Classical Heisenberg spins on the diamond lattice, with J₁, J₂, J₄, J₅ and J₆

The infinite diamond lattice has sites (0,0,0), (1,1,1), repeated with periods (2,2,0), (2,0,2) and (0,2,2), with metric R² = x² + y² + z². Each site has a classical unit vector S in three dimensions, and H = Σ J Sᵢ·Sⱼ, counting each pair once, with couplings labelled by symmetry class.

class | R² | example | pairs per site
1 | 3 | (0,0,0) to (1,1,1) | 2
2 | 8 | (0,0,0) to (2,2,0) | 6
4 | 16 | (0,0,0) to (4,0,0) | 3
5 | 19 | (0,0,0) to (3,3,1) | 6
6 | 24 | (0,0,0) to (4,2,2) | 12

Bound the ground-state energy per site, E₀, for (J₁, J₂, J₄, J₅, J₆) = (12, 3, 2, 1, −1), (8, 2, 1, 1, −1), (5, 1, −1, 1, 1) and (−4, 2, 1, 1, −1).

Decimal bounds are rounded outwards (lower ones down, upper ones up). Gaps come from the printed bounds.

The Luttinger–Tisza method relaxes |S| = 1 on every site to ⟨|S|²⟩ = 1 on average. The energy is then a quadratic form in Fourier modes, so E₀ ≥ min λ(k), where λ is the lowest eigenvalue of Λ = ½ Σ J e^(ik·r), summed over the separations r from one sublattice to another. Here k·r = ux + vy + wz, and the sublattices are those of (0,0,0) and (1,1,1). The nonzero upper entries are
Λ₁₁ = Λ₂₂ = 2J₂(cos 2u cos 2v + cos 2u cos 2w + cos 2v cos 2w) + J₄(cos 4u + cos 4v + cos 4w) + 4J₆(cos 4u cos 2v cos 2w + cos 2u cos 4v cos 2w + cos 2u cos 2v cos 4w)
Λ₁₂ = 2J₁(cos u cos v cos w − i sin u sin v sin w) + 2J₅(cos 3u cos 3v cos w − i sin 3u sin 3v sin w + cos 3u cos v cos 3w − i sin 3u sin v sin 3w + cos u cos 3v cos 3w − i sin u sin 3v sin 3w)

Symmetric points of the zone, with some exact eigenvalues, are:
k₁ = (0°, 0°, 0°): 6J₂ + 3J₄ + 12J₆ − 2J₁ − 6J₅, 2J₁ + 6J₂ + 3J₄ + 6J₅ + 12J₆
k₂ = (90°, 0°, 0°): 3J₄ − 2J₂ − 4J₆ (×2)
k₃ = (90°, 45°, 0°): J₄ + 4J₆ − 2J₂ (×2)
k₄ = (45°, 45°, 45°): −J₁ − 3J₄ − 3J₅, J₁ − 3J₄ + 3J₅

For (12, 3, 2, 1, −1), in terms of each class's mean C = ⟨Sᵢ·Sⱼ⟩, the energy per site is E = 24C₁ + 18C₂ + 6C₄ + 6C₅ − 12C₆ ≥ −66. A squared sum of the spins a, b, c, … of a cluster is never negative, and averaging it over the cluster's symmetry images constrains these means. Brackets give the classes of its pairs. Elaborate squares can do better than simple ones, but are listed only where they match the best bound from λ.
On the tetrahedron a (4,2,−2), b (0,0,0), c (0,4,0), d (4,2,2) [ad, bc in class 4; ab, ac, bd, cd in 6], ⟨|b + c − a − d|²⟩ = 4 + 4C₄ − 8C₆, so L₁ = 1 + C₄ − 2C₆ ≥ 0.
On the parallelogram a (0,0,0), b (2,2,0), c (−1,−1,1), d (1,1,1) [ac, ad, bd in 1; ab, cd in 2; bc in 5], ⟨|a + b + c + d|²⟩ = 4 + 6C₁ + 4C₂ + 2C₅, so L₂ = 2 + 3C₁ + 2C₂ + C₅ ≥ 0.
On the centred tetrahedron a (0,0,0), b (2,2,0), c (1,1,1), d (2,0,2), e (0,2,2) [ac, bc, cd, ce in 1; ab, ad, ae, bd, be, de in 2], ⟨|a + b + 2c + d + e|²⟩ = 8 + 16C₁ + 12C₂, so L₃ = 2 + 4C₁ + 3C₂ ≥ 0.
On a (1,−1,−1), b (0,0,0), c (−2,2,0), d (−2,0,2), e (0,2,2) [ab in 1; bc, bd, be, cd, ce, de in 2; ac, ad, ae in 5], ⟨|2a + b + c + d + e|²⟩ = 8 + 4C₁ + 12C₂ + 12C₅, so L₄ = 2 + C₁ + 3C₂ + 3C₅ ≥ 0. So E + 21 = 6L₁ + (9/2)L₂ + (5/2)L₃ + (1/2)L₄ ≥ 0.
In floating point, λ = −18, 4, −8, −21 at the symmetric points. The least found is −21, at k₄.
Collinear spins at azimuth k·r + φ on the site at r (one φ for each sublattice), with k = (45°, 45°, 45°), φ = (0°, −135°), all at polar angle 90° (as whenever none is given), have C = (−1/2, 0, −1, −1/2, 0) and E = −21. So E₀ = −21. Relative to the size of the upper bound, the gaps were 214% (bonds) and 0 (squares). The lower bound used only ⟨|S|²⟩ = 1, so it holds for every mode. The uniform mode has eigenvalue 42, so at magnetization M, E ≥ −21 + 63M², and a field h ≥ 126, which adds −hM, saturates the spins.

For (8, 2, 1, 1, −1), E = 16C₁ + 12C₂ + 3C₄ + 6C₅ − 12C₆ ≥ −49.
On (0,0,0), (2,2,0), (4,−2,2) [ab in 2; ac, bc in 6], ⟨|a + b − 2c|²⟩ = 6 + 2C₂ − 8C₆, so L₅ = 3 + C₂ − 4C₆ ≥ 0. So E + 19 = 3L₁ + (16/3)L₂ + (4/3)L₅ + (2/3)(1 + C₅) + (2/3)(1 − C₆) ≥ 0.
Here λ = −19, 3, −7, −14 at the symmetric points. The least found is −19, at k₁.
Collinear spins with k = (0°, 0°, 0°), φ = (0°, 180°) have C = (−1, 1, 1, −1, 1) and E = −19. So E₀ = −19. The gaps were 158% (bonds) and 0 (squares).

For (5, 1, −1, 1, 1), E = 10C₁ + 6C₂ − 3C₄ + 6C₅ + 12C₆ ≥ −37.
On the rectangle a (0,0,0), b (4,0,0), c (0,2,2), d (4,2,2) [ac, bd in 2; ab, cd in 4; ad, bc in 6], ⟨|a − b − c + d|²⟩ = 4 − 4C₂ − 4C₄ + 4C₆, so L₆ = 1 − C₂ − C₄ + C₆ ≥ 0.
On a (−2,−2,0), b (0,0,0), c (1,1,1), d (2,0,2), e (0,2,2) [bc, cd, ce in 1; ab, bd, be, de in 2; ac in 5; ad, ae in 6], L₇ = ⟨|a + b + c + d + e|²⟩ = 5 + 6C₁ + 8C₂ + 2C₅ + 4C₆ ≥ 0.
On the tetrahedron a (4,0,0), b (2,2,0), c (0,−2,2), d (1,−1,3) [cd in 1; ab in 2; ad, bd in 5; ac, bc in 6], ⟨|a + b + c + d|²⟩ = 4 + 2C₁ + 2C₂ + 4C₅ + 4C₆, so L₈ = 2 + C₁ + C₂ + 2C₅ + 2C₆ ≥ 0.
On the sites of L₇, ⟨|a + b + 2c + d + e|²⟩ = 8 + 12C₁ + 8C₂ + 4C₅ + 4C₆, so L₉ = 2 + 3C₁ + 2C₂ + C₅ + C₆ ≥ 0.
On the tetrahedron a (0,0,0), b (2,2,0), c (1,1,1), d (4,−2,2) [ac, bc in 1; ab in 2; cd in 5; ad, bd in 6], ⟨|a + b + c + d|²⟩ = 4 + 4C₁ + 2C₂ + 2C₅ + 4C₆, so L₁₀ = 2 + 2C₁ + C₂ + C₅ + 2C₆ ≥ 0. So E + 105/8 = 3L₆ + (5/8)L₇ + (5/4)L₈ + (1/2)L₉ + (7/4)L₁₀ ≥ 0.
Here λ = −1, −9, 1, −5 at the symmetric points. The least found is −19/2, at k = (60°, 0°, 0°). A grid of N steps along each reciprocal period misses at most B(2π/N)²/8, where B sums bounds on Λ's second derivatives in those phases. With B = 99, the grids N = 8, 64, 8192 (refined only where needed, in interval arithmetic) have the least λ = −9.3820, −9.4975, −9.5000, and so prove E₀ ≥ −17.1, −9.62, −9.5001, in 0.9 s.
Coplanar spins with k = (60°, 0°, 0°), φ = (0°, 180°) have C = (−1/2, 0, 1/2, 1/2, −1/2) and E = −19/2. So −9.5001 ≤ E₀ ≤ −19/2. The gaps were 289% (bonds), 38% (squares) and 0.0011% (Luttinger–Tisza, all from the grid and rounding).

For (−4, 2, 1, 1, −1), E = −8C₁ + 12C₂ + 3C₄ + 6C₅ − 12C₆ ≥ −41.
On the sites of L₃, L₁₁ = ⟨|a + b − c + d + e|²⟩ = 5 − 8C₁ + 12C₂ ≥ 0.
On the tetrahedron a (3,−3,−1), b (0,0,0), c (1,1,1), d (2,0,2) [bc, cd in 1; bd in 2; ab, ad in 5; ac in 6], ⟨|a + b − c + d|²⟩ = 4 − 4C₁ + 2C₂ + 4C₅ − 2C₆, so L₁₂ = 2 − 2C₁ + C₂ + 2C₅ − C₆ ≥ 0.
On the regular octahedron a (2,0,−2), b (2,−2,0), c (0,0,0), d (4,0,0), e (2,2,0), f (2,0,2) [ab, ac, ad, ae, bc, bd, bf, ce, cf, de, df, ef in 2; af, be, cd in 4], ⟨|a + b + c + d + e + f|²⟩ = 6 + 24C₂ + 6C₄, so L₁₃ = 1 + 4C₂ + C₄ ≥ 0.
On a (2,0,−2), b (2,−2,0), c (0,0,0), d (4,0,0), e (0,2,2), f (4,2,2) [ab, ac, ad, bc, bd, ce, df in 2; cd, ef in 4; ae, af, be, bf, cf, de in 6], ⟨|a + b + c + d − e − f|²⟩ = 6 + 6C₂ + 4C₄ − 12C₆, so L₁₄ = 3 + 3C₂ + 2C₄ − 6C₆ ≥ 0.
On the sites of L₈, ⟨|a + b − c + d|²⟩ = 4 − 2C₁ + 2C₂ + 4C₅ − 4C₆, so L₁₅ = 2 − C₁ + C₂ + 2C₅ − 2C₆ ≥ 0. So E + 1349/112 = (37/112)L₁₁ + (33/14)L₁₂ + (3/14)L₁₃ + (39/28)L₁₄ + (9/14)L₁₅ ≥ 0.
Here λ = 1, 3, −7, −4 at the symmetric points. The least found is −8.4084, at k = (66.2°, 47.9°, 0°). With B = 855/8, the grids N = 8, 64, 8192 have the least λ = −8.3628, −8.4028, −8.4084, and so prove E₀ ≥ −16.7, −8.54, −8.4085, in 6 s.
Coplanar spins with k = (0°, 66.2°, −47.9°), φ = (0°, 0°) have C = (0.27055, −0.23574, −0.02340, −0.06560, 0.24594) and E ≤ −8.4083. So −8.4085 ≤ E₀ ≤ −8.4083. The gaps were 388% (bonds), 43% (squares) and 0.0024% (Luttinger–Tisza, all from the grid and rounding).